Smearing bounds for a quantum plasma of two species

Point charges Z fill space on a rigid background of charge density −3/(4πr_s³), with Coulomb forces, in Hartree units. We bound the ground-state energy per particle, ε, at r_s = 0.1, 0.3, 2 and 15.

Species | Fixed share | Z | Mass | Statistics
A | 0.5 | 3 | 1 | Fermi, two flavours
B | 0.5 | 4 | 4 | Bose

Bounds are rounded outwards (lower ones down, upper ones up), and each species' trial energy is rounded up. Gaps come from the printed numbers.

Following Lieb and Narnhofer, smear each charge over a radius R, with a share Q(y) of it within yR. By Newton's theorem that lowers the repulsion, and with the self-energies Z²α/R added the electrostatic energy is positive. Here α = (1 + ∫₀¹Q²/y² dy)/2. The background costs ZβR²/(2r_s³) more, with β = ∫₀¹y² dQ. The best R = r_s∛(Zα/β) bounds the potential energy by −cZ^(5/3)/r_s, where c = (3/2)∛(α²β).

(a) The density ∝ (1 + 4y)(1 − y) has Q = (20/17)y³ + (45/17)y⁴ − (48/17)y⁵, so Q²/y² = (400/289)y⁴ + (1800/289)y⁵ + (105/289)y⁶ − (4320/289)y⁷ + (2304/289)y⁸. Then 2α = 1 + 80/289 + 300/289 + 15/289 − 540/289 + 256/289 = 400/289, and β = 12/17 + 30/17 − 240/119 = 54/119. So ∛(α/β) = 1.151 and c ≤ 0.9019.

(b) The density ∝ y³(1 + 4y) has Q = (7/31)y⁶ + (24/31)y⁷, so Q²/y² = (49/961)y¹⁰ + (336/961)y¹¹ + (576/961)y¹². Then 2α = 1 + 49/10571 + 28/961 + 576/12493 = 148400/137423, and β = 21/124 + 56/93 = 287/372. So ∛(α/β) = 0.8878 and c ≤ 0.9123.

(c) The density ∝ (1 + y)(1 − y⁶)/y has Q = (36/43)y² + (24/43)y³ − (9/43)y⁸ − (8/43)y⁹, so Q²/y² = (1296/1849)y² + (1728/1849)y³ + (576/1849)y⁴ − (648/1849)y⁸ − (1008/1849)y⁹ − (384/1849)y¹⁰ + (81/1849)y¹⁴ + (144/1849)y¹⁵ + (64/1849)y¹⁶. Then 2α = 1 + 432/1849 + 432/1849 + 576/9245 − 72/1849 − 504/9245 − 384/20339 + 27/9245 + 9/1849 + 64/31433 = 2467143/1728815, and β = 18/43 + 72/215 − 36/215 − 72/473 = 1026/2365. So ∛(α/β) = 1.180 and c ≤ 0.9068.

The uniform ball has α = β = 3/5 and c = 9/10, the best of these. Here ⟨Z^(5/3)⟩ = 0.5 × 6.24025 + 0.5 × 10.0794 = 8.15983, which one radius for all would raise to ∛(⟨Z²⟩²⟨Z⟩) = ∛(12.5² × 3.5) = 8.17767. Ideal Fermi seas bound the kinetic energy by (0.5 × 0.301956)/r_s² = 0.150978/r_s². From above, fermions take the best of a Fermi sea, a polarized one and a polarized determinant of Gaussians on a bcc lattice while bosons take a Bogoliubov state or a bcc crystal of Gaussians. The species are either mixed but independent, or apart in neutral domains, and the table has each one's energy per particle.

r_s | 0.1 | 0.3 | 2 | 15
ε ≥, uniform balls of one radius | −58.51 | −22.86 | −3.643 | −0.4900
ε ≥, (a) | −58.50 | −22.86 | −3.642 | −0.4900
ε ≥, (b) | −59.35 | −23.14 | −3.685 | −0.4957
ε ≥, (c) | −58.90 | −22.99 | −3.662 | −0.4927
ε ≥, uniform balls with R ∝ ∛Z | −58.35 | −22.81 | −3.635 | −0.4890
A mixed | 8.64 (sea) | −3.83 (sea) | −1.506 (crystal) | −0.2517 (crystal)
B mixed | −39.21 (crystal) | −18.06 (crystal) | −3.345 (crystal) | −0.4800 (crystal)
ε ≤, mixed | −15.28 | −10.94 | −2.425 | −0.3658
A apart | 24.53 (sea) | −3.62 (sea) | −1.876 (crystal) | −0.3279 (crystal)
B apart | −43.36 (crystal) | −20.96 (crystal) | −3.984 (crystal) | −0.5762 (crystal)
ε ≤, apart | −9.41 | −12.29 | −2.930 | −0.4520
best gap/(0.9⟨Z^(5/3)⟩/r_s) | 59% | 43% | 19% | 7.6%